A lower bound from an effective Hamiltonian: 8 electrons in 6 orbitals of FeH⁻

FeH⁻. It lies along z. We keep 8 electrons in 6 localized ROHF/def2-SVP orbitals of the triplet, and freeze the other 20. Filled in the mean field: 1 = d(Fe), 2 = d′(Fe), 3 = s(Fe). Half filled: 4 = d′′(Fe), 5 = d′′′(Fe). Empty: 6 = dz²(Fe).
H = Σ h_pq E_pq + ½ Σ (pq|rs) (E_pq E_rs − δ_qr E_ps), where E_pq = a†_p↑ a_q↑ + a†_p↓ a_q↓. It is defined by these rounded integrals, in millihartree, with h_pq = h_qp and (pq|rs) = (qp|rs) = (rs|pq). Any others are small, and are set to zero.
h11 = −5111, h22 = −5111, h33 = −2121, h44 = −5149, h55 = −5149, h66 = −4805, h36 = 310
(11|11) = 902, (11|22) = 824, (11|33) = 310, (11|44) = 843, (11|55) = 851, (11|66) = 803, (22|22) = 902, (22|33) = 310, (22|44) = 851, (22|55) = 843, (22|66) = 803, (33|33) = 240, (33|44) = 311, (33|55) = 311, (33|66) = 303, (44|44) = 917, (44|55) = 856, (44|66) = 791, (55|55) = 917, (55|66) = 791, (66|66) = 814
(12|12) = 39, (13|13) = 5, (14|14) = 33, (15|15) = 29, (16|16) = 25, (23|23) = 5, (24|24) = 29, (25|25) = 33, (26|26) = 25, (34|34) = 5, (35|35) = 5, (36|36) = 12, (45|45) = 30, (46|46) = 34, (56|56) = 34
(11|25) = −5, (11|36) = −52, (11|45) = −6, (11|46) = −6, (11|56) = 14, (22|14) = 5, (22|36) = −52, (22|45) = 6, (22|46) = 6, (22|56) = −14, (44|12) = −6, (44|15) = −8, (44|16) = 6, (44|25) = 15, (44|26) = 5, (44|36) = −52, (55|12) = 6, (55|14) = −15, (55|16) = −6, (55|24) = −8, (55|26) = −5, (55|36) = −52, (66|14) = 11, (66|15) = 6, (66|24) = 6, (66|25) = −11, (66|36) = −52
(12|45) = 4, (12|46) = −14, (12|56) = −6, (14|26) = 7, (14|45) = 4, (15|16) = −7, (15|24) = −6, (15|45) = 8, (16|24) = 7, (16|45) = −5, (16|46) = −5, (24|45) = −8, (25|26) = 7, (25|45) = 4, (26|45) = 6, (26|56) = 5, (34|46) = −4, (35|56) = −4

The aim is a lower bound on the lowest triplet level from a small matrix. The search is for the few configurations that have to be treated exactly. The exact low levels and their states were computed first, by diagonalization. No proof relies on them, but they were used to pose the problem, and help to choose where to start, which bounds to try or keep and when to stop. A ket such as |uu22ud⟩ is the normalized, spin-adapted configuration with those occupations n1, n2, …, where u and d are single electrons that raise and lower the running spin by ½ (Condon–Shortley phases, creators in orbital order). Numbers are shown rounded, so 0.00 need not be exactly zero, and bounds are rounded outwards. Any number whose inputs aren't all shown comes from unrounded values, and a list of the lowest or largest may stop within a tie.

Setting up
E₁ ≤ E₂ ≤ … are the levels of H on the 105 triplet configurations of 8 electrons.
Measure energies from ⟨222uu0|H|222uu0⟩ = −18550. The mean field of |222uu0⟩, F_pq = h_pq + Σ_r n_r [(pq|rr) − ½(pr|rq)], has F11 = −322, F22 = −322, F33 = −34, F44 = 93.5, F55 = 93.5, F66 = 499, F14 = −9, F15 = −10, F24 = −10 and F25 = 9, with the rest at most 2 in size.
The lowest diagonal energies:
  |222uu0⟩ at 0
  ⟨2u22u0|H|2u22u0⟩ = F44 − F22 + ½(44|44) − (22|44) + ½(24|24) − ½(25|25) + ½(45|45) = 93.5 + 322 + ½·917 − 851 + ½·29 − ½·33 + ½·30 = 36 (d′(Fe) → d′′(Fe))
  ⟨u22u20|H|u22u20⟩ = F55 − F11 + ½(55|55) − (11|55) − ½(14|14) + ½(15|15) + ½(45|45) = 93.5 + 322 + ½·917 − 851 − ½·33 + ½·29 + ½·30 = 36 (d(Fe) → d′′′(Fe))
  ⟨2u2u20|H|2u2u20⟩ = F55 − F22 + ½(55|55) − (22|55) − ½(24|24) + ½(25|25) + ½(45|45) = 93.5 + 322 + ½·917 − 843 − ½·29 + ½·33 + ½·30 = 48 (d′(Fe) → d′′′(Fe))
  |u222u0⟩ at 48

Round 1
Gershgorin's theorem, with positive weights w, comes from a square (w_g c_f ± w_f c_g)² in the amplitudes of each two coupled configurations. Outside a chosen model space, it puts H above the diagonal matrix G_f = H_ff − R_f/w_f, with R_f = Σ |H_fg| w_g over the others outside. If the model space has m configurations, then by min-max level m + 1 is at least the lowest row G_f.
Take |222uu0⟩ as the model space. To reach a target t, start at w = 1 and keep raising each weight to the first whole number above R_f/(H_ff − t).
Take the target t = −120, the best for the fold below of ten that were tried, each raised by bisection as far as limited weights allow. 12 rows fall short, the worst needing 249/156 = 1.6 for |2u22u0⟩, 249/156 = 1.6 for |u22u20⟩ and 257/168 = 1.5 for |u222u0⟩. The weights settle at 8 for |2u22u0⟩, |u22u20⟩, |2u2u20⟩, |u222u0⟩ and |uu2220⟩; 2 to 6 for 39 more; 1 elsewhere. For example:
  |2u22u0⟩: 36 − (20·8 to |uu2220⟩ + 34·4 to |2u20u2⟩ + 905 to 27 others)/8 = −114
Let i and j run over a model space, and on the span of the other configurations let H be at least a diagonal matrix with entries b_f > e. Completing the square in their amplitudes folds them into the effective Hamiltonian M_ij = H_ij − Σ_f H_if H_fj/(b_f − e) (Löwdin's partitioning). As H − e has no more negative eigenvalues than M − e, and M falls as e rises, level k is at least the lesser of e and M's k-th eigenvalue.
Fold into |222uu0⟩, with b_f = G_f and e = −123. This e is a round value near the best one, which was found numerically. The largest terms:
  |2u22u0⟩: coupling 8; H_ff = 36, b_f − e = 8.9
  |202uu2⟩: coupling 25; H_ff = 196, b_f − e = 48
  |u22u20⟩: coupling −8; H_ff = 36, b_f − e = 9.6
  |022uu2⟩: coupling 25; H_ff = 196, b_f − e = 48
Then:
  M11 = 0 − 25²/48 − 25²/48 − 8²/8.9 − … = −58.1
So E₁ ≥ −123.
A configuration with the coupling v to M's eigenvector costs the bound v²/(b_f − e), against a second-order estimate of v²/(H_ff − e). Moving it into the model space should save about the difference, but moving in a low configuration may instead raise every b_f.
Candidates:
  |2u22u0⟩: H_ff = 36, v = 8, cost 7.2, estimate 0.40
  |202uu2⟩: H_ff = 196, v = 25, cost 13, estimate 2.0
  |u22u20⟩: H_ff = 36, v = −8, cost 6.7, estimate 0.40
  |022uu2⟩: H_ff = 196, v = 25, cost 13, estimate 2.0
Moving in each one, with a new scan of the targets for each:
  |2u22u0⟩, with t = −110: E₁ ≥ −121
  |202uu2⟩, with t = −120: E₁ ≥ −120
  |u22u20⟩, with t = −110: E₁ ≥ −120
  |022uu2⟩, with t = −120: E₁ ≥ −120

Round 2
Take |222uu0⟩ and |202uu2⟩ as the model space.
Take the target t = −120. 11 rows fall short, the worst needing 249/156 = 1.6 for |2u22u0⟩, 249/156 = 1.6 for |u22u20⟩ and 257/168 = 1.5 for |u222u0⟩. The weights settle at 7 for |2u22u0⟩ and |u22u20⟩; 6 for |2u2u20⟩, |u222u0⟩ and |uu2220⟩; 2 to 5 for 38 more; 1 elsewhere. For example:
  |2u22u0⟩: 36 − (20·6 to |uu2220⟩ + 34·3 to |2u20u2⟩ + 736 to 27 others)/7 = −101
Fold into |222uu0⟩ and |202uu2⟩, with b_f = G_f and e = −120. The largest terms:
  |2u2u20⟩: couplings 5, 5; H_ff = 48, b_f − e = 2.8
  |202u2u⟩: couplings −7, −35; H_ff = 135, b_f − e = 38
  |u222u0⟩: couplings 5, 0; H_ff = 48, b_f − e = 1.0
  |ud22uu⟩: couplings −9.9, −25; H_ff = 86, b_f − e = 5.5
  |022uu2⟩: couplings 25, 39; H_ff = 196, b_f − e = 51
Then:
  M11 = 0 − 5²/1.0 − 9.9²/5.5 − 25²/51 − … = −82.4
  M22 = 196 − 25²/5.5 − 35²/38 − 39²/51 − … = −13.6
  M12 = 25 − 9.9·25/5.5 − 25·39/51 − 5·5/2.8 + … = −57.0
M's lower triangle:
  |222uu0⟩: −82.45
  |202uu2⟩: −56.98, −13.6
Its eigenvalues are −114.6 and 18.5. So E₁ ≥ −120.
The eigenvector for E₁ is (0.87, 0.49). Candidates:
  |2u22u0⟩: H_ff = 36, v = 7.0, cost 2.5, estimate 0.31
  |u222u0⟩: H_ff = 48, v = 4.35, cost 18, estimate 0.11
  |u22u20⟩: H_ff = 36, v = −7.0, cost 2.5, estimate 0.31
  |ud22uu⟩: H_ff = 86, v = −21, cost 78, estimate 2.1
  |022uu2⟩: H_ff = 196, v = 41, cost 33, estimate 5.3
Moving in each pair, with a new scan of the targets for each:
  |2u22u0⟩ and |u222u0⟩, with t = −100: E₁ ≥ −114
  |2u22u0⟩ and |u22u20⟩, with t = −100: E₁ ≥ −108
  |2u22u0⟩ and |ud22uu⟩, with t = −110: E₁ ≥ −112
  |2u22u0⟩ and |022uu2⟩, with t = −110: E₁ ≥ −119
  |u222u0⟩ and |u22u20⟩, with t = −100: E₁ ≥ −114
  |u222u0⟩ and |ud22uu⟩, with t = 0.2 H_ff − 110: E₁ ≥ −117
  |u222u0⟩ and |022uu2⟩, with t = −110: E₁ ≥ −125
  |u22u20⟩ and |ud22uu⟩, with t = −110: E₁ ≥ −113
  |u22u20⟩ and |022uu2⟩, with t = −110: E₁ ≥ −119
  |ud22uu⟩ and |022uu2⟩, with t = 0.2 H_ff − 120: E₁ ≥ −115

Round 3
Take |222uu0⟩, |202uu2⟩, |2u22u0⟩ and |u22u20⟩ as the model space.
Take the target t = −100. 12 rows fall short, the worst needing 238/148 = 1.6 for |2u2u20⟩, 245/148 = 1.7 for |u222u0⟩ and 252/199 = 1.3 for |u2202u⟩. The weights settle at 8 for |2u2u20⟩ and |u222u0⟩; 2 to 7 for 39 more; 1 elsewhere. For example:
  |2u2u20⟩: 48 − (33·7 to |uu2220⟩ + 34·4 to |2u2u02⟩ + 762 to 23 others)/8 = −93
Fold into |222uu0⟩, |202uu2⟩, |2u22u0⟩ and |u22u20⟩, with b_f = G_f and e = −108. The largest terms:
  |2u20u2⟩: couplings 0, 0, 34, 0; H_ff = 205, b_f − e = 48
  |202u2u⟩: couplings −7, −35, 6, 0; H_ff = 135, b_f − e = 18
  |u22uud⟩: couplings 0, 0, −24, −24; H_ff = 77, b_f − e = 18
  |uu2220⟩: couplings 6, 0, −20, 20; H_ff = 63, b_f − e = 28
  |022uu2⟩: couplings 25, 39, 0, 0; H_ff = 196, b_f − e = 63
  |0u22u2⟩: couplings 0, 0, 25, 0; H_ff = 155, b_f − e = 20
Then:
  M11 = 0 − 25²/63 − 9.9²/32 − 7²/18 − … = −25.8
  M22 = 196 − 35²/18 − 39²/63 − 25²/32 − … = 49.5
  M33 = 36 − 24²/18 − 25²/20 − 34²/48 − … = −101.3
  M44 = 36 − 24²/18 − 34²/49 − 25²/28 − … = −91.2
  M12 = 25 − 25·39/63 − 7·35/18 − 9.9·25/32 + … = −16.4
M's lower triangle:
  |222uu0⟩: −25.8
  |202uu2⟩: −16.4, 49.5
  |2u22u0⟩: 11.4, 6.2, −101.34
  |u22u20⟩: −10.1, −5.9, −4.7, −91.2
Its eigenvalues are −104.2, −92.7, −25.1 and 53.1. So E₁ ≥ −108.

A trial state for E₁
Let ψ be the normalized lowest state in a trial space of selected configurations, with the mean μ (an upper bound), the residual r = (H − μ)ψ and the variance σ² = |r|². Select |222uu0⟩, |202uu2⟩, |2u22u0⟩ and |u22u20⟩. Then μ = −6.96 and σ² = 1210. Here ψ = 0.94|222uu0⟩ − 0.23|2u22u0⟩ + 0.23|u22u20⟩ − 0.12|202uu2⟩.

Result
So E₁ lies in [−108, −6.9], a window of 101.1. Diagonalization gives E₁ = −18.8 and E₂ = 5 (computed).

A second case: 9 electrons in a doublet, with the same Hamiltonian

The aim is a lower bound on the lowest doublet level from a small matrix. The search is for the few configurations that have to be treated exactly. Again the exact levels and states were used to pose the problem, and help to choose where to start, which bounds to try or keep and when to stop.

Setting up
E₁ ≤ E₂ ≤ … are the levels of H on the 70 doublet configurations of 9 electrons.
Measure energies from ⟨2222u0|H|2222u0⟩ = −17983. The mean field of |2222u0⟩ has F11 = 504.5, F22 = 514.5, F33 = 274.5, F44 = 552, F55 = 934.5, F66 = 1273, F14 = −9, F15 = −20, F24 = −10, F25 = 28 and F36 = −48, with the rest at most 6 in size.
The lowest diagonal energies:
  ⟨222udu|H|222udu⟩ = F66 − F44 − (44|66) + 1.5(45|45) + ½(46|46) = 1273 − 552 − 791 + 1.5·30 + ½·34 = −8 (d′′(Fe) → dz²(Fe))
  |2222u0⟩ at 0
  ⟨222u20|H|222u20⟩ = F55 − F44 + ½(55|55) − (44|55) + ½(45|45) = 934.5 − 552 + ½·917 − 856 + ½·30 = 0 (d′′(Fe) → d′′′(Fe))
  ⟨222uud|H|222uud⟩ = F66 − F44 − (44|66) − ½(45|45) + 1.5(46|46) + (56|56) = 1273 − 552 − 791 − ½·30 + 1.5·34 + 34 = 0
  |2u22ud⟩ at 10.5, |u22u2d⟩ at 10.5

Round 1
Take |2222u0⟩ as the model space.
Take the target t = 0.2 H_ff − 170, the best for the fold below of ten that were tried, each raised by bisection as far as limited weights allow. 23 rows fall short, the worst needing 302/170 = 1.8 for |222u20⟩, 313/212 = 1.5 for |2u2220⟩ and 321/212 = 1.5 for |u22220⟩. The weights settle at 35 for |222u20⟩; 34 for |22220u⟩ and |22202u⟩; 32 for |u22220⟩ and |u22022⟩; 31 for |u22202⟩; 2 to 30 for 55 more; 1 elsewhere. For example:
  |222u20⟩: 0 − (28·32 to |u22220⟩ + 34·26 to |222u02⟩ + 4143 to 18 others)/35 = −169
Fold into |2222u0⟩, with b_f = 0.2 H_ff − 170 and e = −183. This e is a round value near the best one, which was found numerically. The largest terms:
  |2220u2⟩: coupling 34; H_ff = 77, b_f − e = 28
  |22u2ud⟩: coupling 61; H_ff = 745, b_f − e = 162
  |2u2220⟩: coupling −28; H_ff = 52, b_f − e = 23
  |2022u2⟩: coupling 25; H_ff = 71, b_f − e = 27
Then:
  M11 = 0 − 34²/28 − 28²/23 − 61²/162 − … = −184.8
So E₁ ≥ −184.8.
Candidates:
  |22220u⟩: H_ff = 23, v = 0, cost 0, estimate 0
  |222u20⟩: H_ff = 0, v = 0, cost 0, estimate 0
  |2220u2⟩: H_ff = 77, v = 34, cost 41, estimate 4.4
  |2u2220⟩: H_ff = 52, v = −28, cost 34, estimate 3.3
Moving in each one, with a new scan of the targets for each:
  |22220u⟩, with t = −170: E₁ ≥ −177
  |222u20⟩, with t = −170: E₁ ≥ −176
  |2220u2⟩, with t = 0.2 H_ff − 170: E₁ ≥ −180
  |2u2220⟩, with t = −170: E₁ ≥ −180

Round 2
Take |2222u0⟩ and |222u20⟩ as the model space.
Take the target t = −170. 19 rows fall short, the worst needing 262/191.5 = 1.4 for |u222du⟩, 272/193 = 1.4 for |22220u⟩ and 268/193 = 1.4 for |22202u⟩. The weights settle at 7 for |22220u⟩ and |22202u⟩; 3 to 6 for 36 more; 1 elsewhere. For example:
  |22220u⟩: 23 − (30·7 to |22202u⟩ + 33·6 to |20222u⟩ + 914 to 17 others)/7 = −166
Fold into |2222u0⟩ and |222u20⟩, with b_f = G_f and e = −176. The largest terms:
  |222u02⟩: couplings 0, 34; H_ff = 77, b_f − e = 21
  |2220u2⟩: couplings 34, 0; H_ff = 77, b_f − e = 22
  |2u2220⟩: couplings −28, 20; H_ff = 52, b_f − e = 27
  |2022u2⟩: couplings 25, 0; H_ff = 71, b_f − e = 30
  |u22220⟩: couplings 20, 28; H_ff = 52, b_f − e = 27
Then:
  M11 = 0 − 34²/22 − 28²/27 − 25²/30 − … = −169.5
  M22 = 0 − 34²/21 − 28²/27 − 25²/34 − … = −162.4
  M12 = 0 + 28·20/27 − 20·28/27 + 6.1·7.3/17 + … = 3.6
M's lower triangle:
  |2222u0⟩: −169.5
  |222u20⟩: 3.6, −162.4
Its eigenvalues are −171.0 and −160.9. So E₁ ≥ −176.
The eigenvector for E₁ is (0.92, −0.39). Candidates:
  |22220u⟩: H_ff = 23, v = 0, cost 0, estimate 0
  |22202u⟩: H_ff = 23, v = 0, cost 0, estimate 0
  |2220u2⟩: H_ff = 77, v = 31.3, cost 46, estimate 3.9
  |2u2220⟩: H_ff = 52, v = −33.58, cost 42, estimate 4.9
  |2022u2⟩: H_ff = 71, v = 23, cost 18, estimate 2.1
Moving in each pair, with a new scan of the targets for each:
  |22220u⟩ and |22202u⟩, with t = 0.2 H_ff − 150: E₁ ≥ −169
  |22220u⟩ and |2220u2⟩, with t = 0.3 H_ff − 160: E₁ ≥ −171
  |22220u⟩ and |2u2220⟩, with t = 0.2 H_ff − 150: E₁ ≥ −168
  |22220u⟩ and |2022u2⟩, with t = 0.2 H_ff − 150: E₁ ≥ −168
  |22202u⟩ and |2220u2⟩, with t = −160: E₁ ≥ −171
  |22202u⟩ and |2u2220⟩, with t = 0.2 H_ff − 150: E₁ ≥ −168
  |22202u⟩ and |2022u2⟩, with t = 0.4 H_ff − 160: E₁ ≥ −171
  |2220u2⟩ and |2u2220⟩, with t = 0.2 H_ff − 160: E₁ ≥ −176
  |2220u2⟩ and |2022u2⟩, with t = −170: E₁ ≥ −172
  |2u2220⟩ and |2022u2⟩, with t = 0.3 H_ff − 160: E₁ ≥ −171

Round 3
Take |2222u0⟩, |222u20⟩, |22220u⟩ and |2022u2⟩ as the model space.
Take the target t = 0.2 H_ff − 150. 21 rows fall short, the worst needing 252/167 = 1.5 for |2u2d2u⟩, 288/192 = 1.5 for |2u2220⟩ and 293/192 = 1.5 for |u22220⟩. The weights settle at 38 for |u22022⟩; 37 for |2u2202⟩ and |2u2022⟩; 36 for |u22202⟩; 35 for |u22u2d⟩, |2u2220⟩ and |u22220⟩; 2 to 34 for 48 more; 1 elsewhere. For example:
  |u22022⟩: 67 − (34·35 to |u22220⟩ + 30·36 to |u22202⟩ + 5452 to 23 others)/38 = −136
Fold into |2222u0⟩, |222u20⟩, |22220u⟩ and |2022u2⟩, with b_f = 0.2 H_ff − 150 and e = −168. The largest terms:
  |22202u⟩: couplings 0, 0, 30, 0; H_ff = 23, b_f − e = 23
  |2220u2⟩: couplings 34, 0, 0, 29; H_ff = 77, b_f − e = 33
  |2u2220⟩: couplings −28, 20, 0, −5; H_ff = 52, b_f − e = 28
  |20222u⟩: couplings −7, 0, 33, −35; H_ff = 79, b_f − e = 34
  |u22220⟩: couplings 20, 28, 0, 0; H_ff = 52, b_f − e = 28
  |0222u2⟩: couplings 25, 0, 7, 39; H_ff = 91, b_f − e = 36
Then:
  M11 = 0 − 34²/33 − 28²/28 − 61²/167 − … = −138.7
  M22 = 0 − 34²/33 − 28²/28 − 61²/167 − … = −159.2
  M33 = 23 − 30²/23 − 33²/34 − 29²/34 − … = −148.0
  M44 = 71 − 39²/36 − 35²/34 − 29²/33 − … = −59.9
  M14 = 25 − 34·29/33 − 25·39/36 − 7·35/34 + … = −49.3
M's lower triangle:
  |2222u0⟩: −138.7
  |222u20⟩: 0.53, −159.2
  |22220u⟩: −7.75, −0.8, −147.96
  |2022u2⟩: −49.28, −9.2, 23.4, −59.9
Its eigenvalues are −165.55, −157.5, −152.1 and −30.5. So E₁ ≥ −168.

A trial state for E₁
Select |2222u0⟩, |222u20⟩, |22220u⟩ and |2022u2⟩. Then μ = −8.07 and σ² = 6260. Here ψ = 0.95|2222u0⟩ − 0.31|2022u2⟩ − 0.07|22220u⟩.

Result
So E₁ lies in [−168, −8], a window of 160. Diagonalization gives E₁ = −40.1 and E₂ = −40 (computed).